A spin glass with local fields on the square lattice, repeating every 20 sites

The infinite square lattice consists of the integer points (x, y), with metric R² = x² + y². Spins σ = ±1 have H = −Σ J σσ′ − Σ η σ, with bonds on the pairs at R² = 1. The couplings have periods (5,0) and (0,4). Counting x from 0 along each row, the rows y = 0 to 3 of a cell are abcde, fghij, klmno, pqrst. Two letters name a bond, which may cross into the next cell. Unless listed, J = 1 and η = 0.

Sample 1: J = −1 on bg, bq, fg, gh, ij, kl, ko, lq, ns, qr; η = −1 on i, m; η = 1 on a, s; η = −2 on b, e, h, q; η = 2 on o.
Sample 2: J = −1 on ae, no; η = −1 on p; η = 1 on k; η = −2 on b.
Sample 3: J = −1 on ae, di, in; η = −1 on a, c, n; η = 1 on b, s; η = −2 on d; η = 2 on p.
Sample 4: J = −1 on ab, ae, ap, bc, ej, fg, gl, hm, kp, lm, pt, st; η = −1 on b, f; η = 1 on c, h, j; η = −2 on k, m, t; η = 2 on d.

Bound each sample's ground-state energy per cell, E₀, over all configurations of the infinite lattice.

Per cell, E = −S + 2W, where S is the sum of the strengths |J| and |η|, and W is that sum over the broken (positive) terms. A loop with a negative product of J, or a path [a…b] with a negative product of J and its two end fields, must break one of these terms. If such loops and paths are weighted so that those through each term add to at most its strength, their total weight is at most W. Those tried here repeat no letter, paths have at most 6 terms, and loops must close in the infinite lattice.

Sample 1 has S = 54. Its shortest candidates have 3 terms ([ab], [ae], [bq]), and the best weights give W ≥ 2. Breaking bq, a in every cell (a single letter is a field) would pay for these, but gives deji no break. Allowing up to 4, 5 terms (24, 55 candidates) gives 35/4, 10.
The certificate puts weight 1 on [ae], [bq], deji, fjok, ghml, mnsr, [eto], [ino], [bcds], [hcrq]. So E₀ ≥ −54 + 2·10 = −34.
Setting σ = +1 only on g, l breaks bq, ij, ko, lm, ns, qr, a, o, s, so W = 10 and E₀ = −34. The shortest loops and paths proved 20% of W. A ground state can break terms with spare strength only at zero density, and here these are ab, af, ap, bg, fg, hi, kl, kp, lq, pq, pt, st, h, m.

Sample 2 has S = 44. Its shortest candidate has 3 terms ([kp]), and the best weights give W ≥ 1. Breaking kp in every cell would pay for it, but gives aejf no break. Allowing up to 4 terms (5 candidates) gives 3.
The certificate puts weight 1 on [kp], aejf, ijon. So E₀ ≥ −44 + 2·3 = −38.
Setting σ = −1 on the whole cell breaks ae, no, k, so W = 3 and E₀ = −38. The shortest loops and paths proved 33% of W.

Sample 3 has S = 49. Its shortest candidates have 3 terms ([ab], [ap], [bc], [ds], [ns]), and the best weights give W ≥ 3. Breaking ap, b, s in every cell would pay for these, but gives aejf no break. Allowing up to 4, 5 terms (15, 39 candidates) gives 6, 7.
The certificate puts weight 1 on [ap], [bc], [ns], aejf, cdih, ijon, [detp]. So E₀ ≥ −49 + 2·7 = −35.
Setting σ = −1 on the whole cell breaks ae, di, in, b, p, s, so W = 7 and E₀ = −35. The shortest loops and paths proved 43% of W. Strength is spare on ab, bg, bq, cr, ds, fg, fk, gh, gl, hm, kl, ko, kp, lm, lq, mn, mr, ot, pq, qr, rs, st, d.

Sample 4 has S = 53. Its shortest candidate has 3 terms ([fj]), and the best weights give W ≥ 1. Breaking fj in every cell would pay for it, but gives aetp no break. Allowing up to 4, 5 terms (21, 61 candidates) gives 9, 10.
The certificate puts weight 1 on aetp, bcrq, deji, hinm, klqp, nots, [bgf], [jok], [dsrm], [hglm]. So E₀ ≥ −53 + 2·10 = −33.
Setting σ = −1 only on a, f, j, k, m, o, t breaks bc, et, gl, ij, kl, mn, mr, no, b, j, so W = 10 and E₀ = −33. The shortest loops and paths proved 10% of W. Strength is spare on ab, af, cd, ch, fj, fk, c, d, k, t.

All this took 2 s.